Frustrating spins 1 on a 7-site fragment of the face-centred cubic lattice

All 7 sites have spin s = 1. H = Σ J Sᵢ·Sⱼ over 13 bonds:
J = 1 on 1–2, 2–4, 2–5, 3–4, 3–5, 4–6, 4–7, 5–6, 5–7
J = x on 2–3, 2–6, 3–7, 6–7
As x rises from 0, bound the first point x* at which the ground state's total spin changes.

Bounds are rounded outwards (lower ones down, upper ones up), and the intercepts and slopes of the states' lines are rounded up. Percentages come from the printed bounds.

Write H = A + xB. For x ≤ 0, Lieb–Mattis applies to the sublattices {1,4,5} and {2,3,6,7}, of spins 3×1 = 3 and 4×1 = 4, so S = 1. Let E be the lowest energy with S = 1, and F that of the other 7 sectors. Certified diagonalization (<0.1 s) gives, at x = 0:
S | multiplets | energy ≥ | slope ⟨B⟩ ≤
0 | 36 | −9.486 | 0.572
1 | 91 | −11.452 | 3.840
2 | 105 | −10.773 | 3.748
3 | 84 | −9.352 | 3.933
4 | 49 | −6.331 | 3.943
The 3 sectors left out have energy ≥ −2.247.

Split B into solvable pieces, with S(…) summing spins:
  S(2,7)·S(3,6) ≥ −2×(2 + 1) = −6
So B ≥ −6. By Weyl, F ≥ −10.773 − 6x while E's state at x = 0 gives E ≤ −11.451 + 3.84x, so x* ≥ 0.678/9.84 ≥ 0.0689.

E and F are concave, so they lie above their chords and below their states' lines ⟨A⟩ + x⟨B⟩. The spin holds while one of E's lines is under F's chords, and has changed once one of F's lines is under E's chords. A coarse scan first finds the spin changed at x = 2, so start there.
x = 2: E ≥ −13.672 with line −4.315 − 4.678x, and F ≥ −13.698 (S = 2) with line −3.547 − 5.074x.
  −11.451 + 3.84x minus F's chord is −0.678 at 0 and 9.927 at 2, so x* ≥ 2×0.678/10.605 ≥ 0.12.
  −3.547 − 5.074x minus E's chord is 7.905 at 0 and −0.023 at 2, so x* ≤ 2×7.905/7.928 ≤ 2.00.
x = 1: E ≥ −9.871 with line −7.113 − 2.756x, and F ≥ −9.646 (S = 0) with line −8.198 − 1.447x.
  −11.451 + 3.84x minus F's chord is −0.678 at 0 and 2.035 at 1, so x* ≥ 1×0.678/2.713 ≥ 0.24.
  −3.547 − 5.074x minus E's chord is 1.25 at 1 and −0.023 at 2, so x* ≤ 1 + 1×1.25/1.273 ≤ 1.99.
x = 0.5: E ≥ −9.634 with line −11.147 + 3.028x, and F ≥ −9.384 (S = 0) with line −9.347 − 0.071x.
  [0, 0.5] is safe: at worst, at 0.5, −9.633 < −9.384.
  −11.147 + 3.028x minus F's chord is −0.249 at 0.5 and 1.527 at 1, so x* ≥ 0.5 + 0.5×0.249/1.776 ≥ 0.57.
x = 0.8: E ≥ −9.427 with line −8.233 − 1.49x, and F ≥ −9.463 (S = 0) with line −9.036 − 0.532x.
  −9.036 − 0.532x minus E's chord is 0.332 at 0.5 and −0.0346 at 0.8, so x* ≤ 0.5 + 0.3×0.332/0.3666 ≤ 0.78.
x = 0.7: E ≥ −9.3307 with line −9.0943 − 0.3376x, and F ≥ −9.4205 (S = 0) with line −9.1962 − 0.3203x.
  −11.147 + 3.028x minus F's chord is −0.249 at 0.5 and 0.3931 at 0.7, so x* ≥ 0.5 + 0.2×0.249/0.6421 ≥ 0.577.
  −9.1962 − 0.3203x minus E's chord is 0.27765 at 0.5 and −0.08971 at 0.7, so x* ≤ 0.5 + 0.2×0.27765/0.36736 ≤ 0.652.
x = 0.6: E ≥ −9.389 with line −10.3652 + 1.6272x, and F ≥ −9.3959 (S = 0) with line −9.2882 − 0.1794x.
  −10.3652 + 1.6272x minus F's chord is −0.1676 at 0.5 and 0.00702 at 0.6, so x* ≥ 0.5 + 0.1×0.1676/0.17462 ≥ 0.5959.
  −9.2882 − 0.1794x minus E's chord is 0.2561 at 0.5 and −0.00684 at 0.6, so x* ≤ 0.5 + 0.1×0.2561/0.26294 ≤ 0.5974.

So 0.5959 ≤ x* ≤ 0.5974. The width is 0.25% of the lower end, and Weyl's bound reached 12% of that end. To first order in x, S = 0 would cross at (−9.486 + 11.452)/(3.84 − 0.572) ≈ 0.602. Classical spins start to cant near 0.500. Further diagonalization finds a ground state with S = 0 at x = 0.599; S = 1 at x = 1 and 1.5; S = 2 at x = 2, 3 and 5; S = 1 at x = 10.